Error bounds on the occupation of 1e in TiH₄

TiH₄ is a regular tetrahedron with twofold axes x, y and z. It has Ti–H = 1.69 Å. Ĥ is the Coulomb Hamiltonian of 8 electrons (18 more are frozen) in 9 orbitals: 4a₁² 3t₂⁶ of Hartree–Fock (RHF) in def2-TZVP, and the lowest 5 of the 6 virtual combinations closest to the MINAO space. Its rounded integrals define a finite-basis problem, not the continuum one. Energies are in mEh, with totals counted from E(RHF) = −850.602 Eh. The Fock levels are 4a₁ −482 (67% on H), 3t₂ −454 (70% on H), 1e 87 (100% on Ti) and 4t₂ 119 (71% on Ti). Percentages are uncertified weights of orbitals on sets of like atoms and, below, of vectors in excitations i → a of the RHF determinant (only the largest are listed).

ψ is the lowest of 1368 ¹A states (in D₂), and A is the occupation of 1e, the number of electrons in that shell. Operators are projected on these states. Enclose ⟨A⟩ in ψ from the means E, a and standard deviations σ, Δ of Ĥ, A in trial states φ: Ritz vectors in the Hartree–Fock determinant's Krylov spaces. A sharp floor under the second level may be used. Bounds are rounded outwards. Widths are taken from the printed bounds; other table entries, intermediate steps and diagnostics use unrounded values.

As an exception, ratios quoted in the text come from the printed numbers. Bounds on sin θ are rounded up, and the worst-case cos θ down.

The one-electron matrix of A has the rounded eigenvalues 0 (×7), 1 (×2). Filling the unrounded ones from either end with 4 pairs gives A₋ = 0 ≤ A ≤ A₊ = 4. The determinant is an eigenstate of A, with Δ = 0, and its σ² = 212² is 87% 3t₂² → 4t₂² and 6.6% 4a₁ 3t₂ → 4t₂². The second ¹A level (87% 4a₁ → 1e), rounded down, is β = 155. A verified Cholesky factorization of Ĥ − β plus a rank-one term proves that only ψ lies below it (this step needs the whole matrix, and is not timed below).

Write ψ = φ cos θ + χ sin θ, with χ ⊥ φ. Any admixture of levels above β adds to the spread of φ's energy, so (Temple, Eckart) tan θ ≤ σ/(β − E), which for Krylov 2 is 108.3/(155 + 44.9): at worst, sin θ = 0.4764 and cos θ = 0.8792. If B ⪰ 0 has mean b in φ, Cauchy–Schwarz gives ⟨B⟩ ≥ ⟨ψ|B|φ⟩²/b ≥ (b cos θ − Δ sin θ)²/b for a positive bracket (Weinhold). Here a = 0.002 and Δ = 0.05361. For B = A the bracket is 0.002×0.8792 − 0.05361×0.4764 = −0.024, which adds nothing to A₋. For B = 4 − A the bracket is 3.998×0.8792 − 0.05361×0.4764 = 3.490, so ⟨A⟩ ≤ 4 − 3.490²/3.998 ≈ 0.96.

The same steps for each trial state, with the milliseconds taken to find it, give:
φ | dimension | ms | E | σ | a | Δ | sin θ ≤ | lower | upper
RHF | 1 | <0.1 | 0.0 | 212 | 0.000 | 0 | 0.807 | A₋ | 2.61
Krylov 2 | 2 | 4 | −44.9 | 108 | 0.002 | 0.0536 | 0.477 | A₋ | 0.96
Krylov 4 | 4 | 7 | −52.8 | 33.3 | 0.003 | 0.0675 | 0.159 | A₋ | 0.13
Krylov 6 | 6 | 9 | −53.8 | 18.9 | 0.004 | 0.0736 | 0.0901 | A₋ | 0.050
Krylov 8 | 8 | 11 | −54.0 | 4.77 | 0.0038 | 0.0763 | 0.0229 | 0.0011 | 0.0094
Krylov 12 | 12 | 14 | −54.0 | 0.464 | 0.00392 | 0.0776 | 0.00223 | 0.00358 | 0.00429
Krylov 16 | 16 | 18 | −54.0 | 0.0532 | 0.003942 | 0.0779 | 0.000255 | 0.003902 | 0.003983

The width at Krylov 16 is 2.1% of 0.00395, the distance from RHF's 0 to the uncertified true 0.00395.

Diagonalization (uncertified) gives E₀ = −54.00 and ⟨A⟩ = 0.0039468, and locates the slack. For some of the trial states, the table compares the bound on sin θ that an exact E₀ would allow with the true value, and then shows what the error χ is made of and how much it changes ⟨A⟩:
φ | E − E₀ | Eckart's √((E − E₀)/(β − E₀)) | true sin θ | χ | cosine of χ and (A − a)φ | linear term, sin 2θ ⟨χ, Aφ⟩ | ⟨A⟩ − a
Krylov 2 | 9.1 | 0.21 | 0.11 | 55% singles | 0.092 | 0.0011 | 0.0023
Krylov 4 | 1.2 | 0.075 | 0.048 | 63% singles | 0.13 | 0.00086 | 0.0012
Krylov 6 | 0.16 | 0.028 | 0.014 | 27% singles | 0.19 | 0.00039 | 0.00043
Krylov 8 | 0.013 | 0.0079 | 0.0037 | 61% doubles | 0.24 | 0.00013 | 0.00014
Krylov 12 | 0.00013 | 0.00079 | 0.00046 | 70% doubles | 0.41 | 2.9×10⁻⁵ | 3.0×10⁻⁵

At Krylov 4, the bound on sin θ is 3.3 times the truth: it allows for an error only 209 above E₀, while the root-mean-square excitation is 701. For Krylov 4, (A − a)φ is 91% doubles and χ mainly singles, and taking the two as parallel overstates the linear term 7.7-fold.

With Krylov 16's sin θ ≤ 0.000255, other observables are bounded too:
observable | range | RHF | a | Δ | lower | upper
kinetic energy, ½Σp² over the 8 active electrons (in Eh) | [7, 30.4] | 9.821 | 10.3784 | 2.19 | 10.3772 | 10.3795
number of promoted electrons, the total occupation of the orbitals that RHF leaves empty | [0, 8] | 0 | 0.14011 | 0.518 | 0.13985 | 0.14038

Varying Ti–H, with new orbitals, Krylov 16 gives:
Ti–H | β − E | σ | sin θ ≤ | range | a | Δ | lower | upper
1.50 Å | 240 | 0.0232 | 9.65×10⁻⁵ | [0, 4] | 0.003579 | 0.0780 | 0.003563 | 0.003594
1.69 Å | 209 | 0.0532 | 0.000255 | [0, 4] | 0.003942 | 0.0779 | 0.003902 | 0.003983
1.90 Å | 171 | 0.165 | 0.000969 | [0, 4] | 0.00504 | 0.0842 | 0.00488 | 0.00522
2.00 Å | 154 | 0.284 | 0.00184 | [0, 4] | 0.00588 | 0.0892 | 0.00555 | 0.00623

So ⟨A⟩ rises at each step from 1.50 Å to 2.00 Å.